Temple and Schur bounds for V₄Cr₂ as a singly bridged pair of triangles

Sites 1, 2, 5, 6 are V⁴⁺ (s = 1/2); sites 3, 4 are Cr³⁺ (s = 3/2). H = Σ J Sᵢ·Sⱼ over 7 bonds (model values, cm⁻¹):
J = 40 on 1–2
J = 30 on 1–3, 2–3, 4–5, 4–6, 5–6
J = 6 on 3–4
Bound E(S), the lowest energy of total spin S, and find the ground state's spin.

Bounds are rounded outwards (lower ones down, upper ones up), and the squared elements w and the terms of Schur's sum are rounded up. Errors and differences come from the printed numbers.

With S(…) summing spins, H is H₀ = 40 S₁·S₂ + 30 S(1,2)·S₃ + 30 S₄·S₆ + 30 S(4,6)·S₅ plus V = 6 S₃·S₄. If S(1,2), S(1,2,3), S(4,6) and S(4,5,6) have spins a, b, c and d, H₀ has Kambe's levels ε = 5 a(a+1) + 15 b(b+1) + 15 d(d+1) − 165. Also 6 S₃·S₄ ≥ −6×(3/2)×(3/2 + 1) = −22.5.

By Weyl, a sector's nth level is at least its nth ε − 22.5; ρ is this bound for n = 2. Its first Kambe state has ⟨H⟩ = η ≥ E, where each bond of V adds J × projection factors × the dot product of the groups it joins. V's squared elements w to other states follow from 6j symbols, and only nonzero ones are listed. Temple gives E ≥ η − Σw/(ρ − η) if η < ρ. The Schur complement gives E ≥ L if L < ρ and Σ w/(ε − 22.5 − L) ≤ η − L.

S = 0, 6 multiplets: (a, b, c, d) = (1, 1/2, 1, 1/2) at ε = −132.5, (0, 3/2, 1, 3/2) at −52.5, (0, 3/2, 2, 3/2) at −52.5, (1, 3/2, 1, 3/2) at −42.5, …
  η = −132.5 + 6×(5/3)×(5/3)×(−3/4) = −145, and ρ = −75.
  To (1, 3/2, 1, 3/2) at −42.5: w = 6²×125/144 = 31.25
  To (1, 3/2, 2, 3/2) at −42.5: w = 6²×25/48 = 18.75
  Temple: E ≥ −145 − 50/70 ≥ −145.715.
  Schur: L = −145.621 works, as 31.25/80.621 + 18.75/80.621 ≤ 0.38762 + 0.23257 = 0.62019 ≤ 0.621.

S = 1, 14 multiplets: (a, b, c, d) = (1, 1/2, 1, 1/2) at ε = −132.5, (0, 3/2, 1, 1/2) at −97.5, (1, 1/2, 1, 3/2) at −87.5, (1, 1/2, 2, 3/2) at −87.5, …
  η = −132.5 + 6×(5/3)×(5/3)×(1/4) = −385/3, between −128.33334 and −128.33333, and ρ = −120.
  To (1, 1/2, 1, 3/2) at −87.5: w = 6²×625/648 < 34.723
  To (1, 1/2, 2, 3/2) at −87.5: w = 6²×125/216 < 20.834
  To (1, 3/2, 1, 1/2) at −87.5: w = 6²×125/81 < 55.556
  To (1, 3/2, 1, 3/2) at −42.5: w = 6²×625/1296 < 17.362
  To (1, 3/2, 2, 3/2) at −42.5: w = 6²×125/432 < 10.417
  Temple: E ≥ −128.33334 − 138.892/8.33333 ≥ −145.001.
  Schur: L = −133.473 works, as 34.723/23.473 + 20.834/23.473 + 55.556/23.473 + 17.362/68.473 + 10.417/68.473 ≤ 1.47928 + 0.88758 + 2.36681 + 0.25356 + 0.15214 = 5.13937 ≤ 5.13966.

Diagonalization certifies −145.55026 ≤ E(0) ≤ −145.55025. Errors from that upper end, relative to η − E ≈ −145 + 145.55025 = 0.55025, with Schur and Ritz keeping the lowest Kambe states exactly:
  Weyl: ≥ −155 (1717%)
  Temple: ≥ −145.715 (30%)
  1 to 3 states: ≥ −145.621 (13%), ≤ −145 (100%)
  5 states: ≥ −145.55027 (<0.01%), ≤ −145.54975 (0.091%)
Second-order perturbation theory, −145 − 31.25/90 − 18.75/90 ≈ −145.5556, is too low by 0.97% of η − E.

For other spins Weyl gives E(2) ≥ −120 from (0, 3/2, 1, 1/2), E(3) ≥ −75 from (0, 3/2, 1, 3/2), E(4) ≥ 0 from (0, 3/2, 2, 5/2), and no less for the rest. So S = 0 is lowest, by between −133.473 + 145.55025 = 12.07725 and −128.33333 + 145.55026 = 17.21693 cm⁻¹.